Bounds on the magnetization curve of the spin-1/2 Heisenberg antiferromagnet on the bond-decorated square-octagon lattice, J = (1/2, 1)

Spins 1/2 sit on the infinite square-octagon lattice with an extra site on every bond. Its 2D cell has ten sites (A1 to A4, B1 to B4, C1, C2), and C1(0,1) is C1 shifted by (0,1) cells. Each cell's twelve bonds form two symmetry classes:
class 1, J₁ = 1/2: A1–B1, A1–B2, A2–B1, A2–B3, A3–B3, A3–B4, A4–B2, A4–B4 (making octagons)
class 2, J₂ = 1: A1–C1, A2–C2, A3–C1(0,1), A4–C2(1,0) (making three-site paths)
H = Σ J Sᵢ·Sⱼ − h Σ Sᶻᵢ counts each bond once, with ħ = 1. Bound the ground-state energy per site e at every h ≥ 0, and the field h* at which all spins become polarized.

Decimal bounds and ranges are rounded outwards (lower ends down, upper ends up). Gaps come from the rounded bounds.

Let c₁, c₂ be the mean of ⟨S·S⟩ over each class, and m that of ⟨Sᶻ⟩, which by site letter is m = (2/5)m(A) + (2/5)m(B) + (1/5)m(C). Then e = (2/5)c₁ + (2/5)c₂ − hm. A piece with total spin T has Tᶻ ≤ T, so any rising line under its levels, plotted against T, is an operator inequality in Tᶻ. Averaged over the piece's symmetry copies, it holds for these means in any state. S₁, S₂, … are a piece's spins as listed, and a sum of spins shares its letter with its quantum number.

The bond A1–B1 has levels −3/4, 1/4 at T = 0, 1, so c₁ ≥ max[−3/4, m(A) + m(B) − 3/4].
The bond A1–C1 likewise gives c₂ ≥ max[−3/4, m(A) + m(C) − 3/4].
(a) On the three-arm star {A1, B1, B2, C1}, K = S₂+S₃+S₄ and T = S₁+K give S₁·K = (1/2)T(T+1) − (1/2)K(K+1) − 3/8. Its lowest level for each T is −3/4, −5/4, 3/4 at T = 0, 1, 2, and Tᶻ averages to m(A) + 2m(B) + m(C). So
  2c₁ + c₂ ≥ max[−5/4, 2m(A) + 4m(B) + 2m(C) − 13/4].
(b) On the two-arm star {C1, A1, A3(0,−1)}, K = S₂+S₃ and T = S₁+K give S₁·K = (1/2)T(T+1) − (1/2)K(K+1) − 3/8. Its lowest level for each T is −1, 1/2 at T = 1/2, 3/2, and Tᶻ averages to 2m(A) + m(C). So
  2c₂ ≥ max[−1, 3m(A) + (3/2)m(C) − 7/4].
(c) The two-arm star {A1, B1, B2} has the levels of (b), and Tᶻ averages to m(A) + 2m(B). So
  2c₁ ≥ max[−1, (3/2)m(A) + 3m(B) − 7/4].

Minimizing e under these, with c₁ ≤ 1/4, c₂ ≤ 1/4, |m(A)| ≤ 1/2, |m(B)| ≤ 1/2 and |m(C)| ≤ 1/2, gives a broken line:
h | optimal c₁, c₂ | optimal m(A), m(B), m(C) | e ≥
0 to 3/2 | −3/8, −1/2 | −1/12, 3/8, 1/3 | −7/20 − (11/60)h
3/2 to 15/8 | 1/16, −1/2 | 1/4, 1/2, 0 | −7/40 − (3/10)h
above 15/8 | 1/4, 1/4 | 1/2, 1/2, 1/2 | 1/5 − (1/2)h
As e is concave in h, and its slope is at least −1/2, only the corners need proof, each by a positive combination of the inequalities:
  h = 0: e = (1/5)(2c₁ + c₂) + (1/5)c₂ ≥ −1/4 − 1/10 = −7/20
  h = 3/2: e = (3/10)(c₂ − m(A) − m(C)) + (1/10)c₂ + (1/10)(4c₁ − 3m(A) − 6m(B)) ≥ −9/40 − 1/20 − 7/20 = −5/8
  h = 15/8: e = (3/20)(−m(B)) + (3/10)(c₂ − m(A) − m(C)) + (1/40)(4c₂ − 6m(A) − 3m(C)) + (1/10)(4c₁ − 3m(A) − 6m(B)) ≥ −3/40 − 9/40 − 7/80 − 7/20 = −59/80

Trial states give upper bounds. In the cone state the spins have azimuth 0° at A1, 0° at A2, 0° at A3, 0° at A4, 180° at B1, 180° at B2, 180° at B3, 180° at B4, 180° at C1, 180° at C2 in every cell, and one polar angle θ. So e ≤ −(1/5) sin²θ + (1/5) cos²θ − (1/2)h cos θ, which is least at cos θ = (5/8)h, up to 1.
State 1 has all spins up: c₁ = 1/4, c₂ = 1/4 and m = 1/2, so e ≤ 1/5 − (1/2)h.

The pieces are added one at a time below. Gaps are relative to 0.200, the size of the trial energy at h = 0. The last column is what the inequalities allow once e is at most the trial energy, before that is rounded.
h | e ≥ from bonds | with (a) | with (b) | with (c) | e ≤ | gap | m over its saturated value
0 | −0.600 | −0.400 | −0.350 | −0.350 | −0.200 (cone) | 75% | ≤ 0.57
0.5 | −0.650 | −0.500 | −0.450 | −0.442 | −0.239 (cone) | 102% | ≤ 0.73
1 | −0.700 | −0.600 | −0.550 | −0.534 | −0.356 (cone) | 89% | 0.01 to 0.88
1.5 | −0.750 | −0.700 | −0.663 | −0.625 | −0.551 (cone) | 37% | 0.26 to 1.00

Above h = 15/8 the lower bound equals the polarized state's energy, so h* ≤ 15/8. The cone is lower than that state up to h = 8/5. Small tilts εu, with u = −5, −5, −5, −5, 2, 2, 2, 2, 6, 6 on A1, A2, A3, A4, B1, B2, B3, B4, C1, C2, do better. As Σ(uᵢ − uⱼ)² is 392 and 484 by class, they change a cell's energy by ε²/2 times hΣSᵢuᵢ² − ΣJSᵢSⱼ(uᵢ − uⱼ)² = 94h − 170, which is negative for h < 85/47. So 1.808 ≤ h* ≤ 1.875.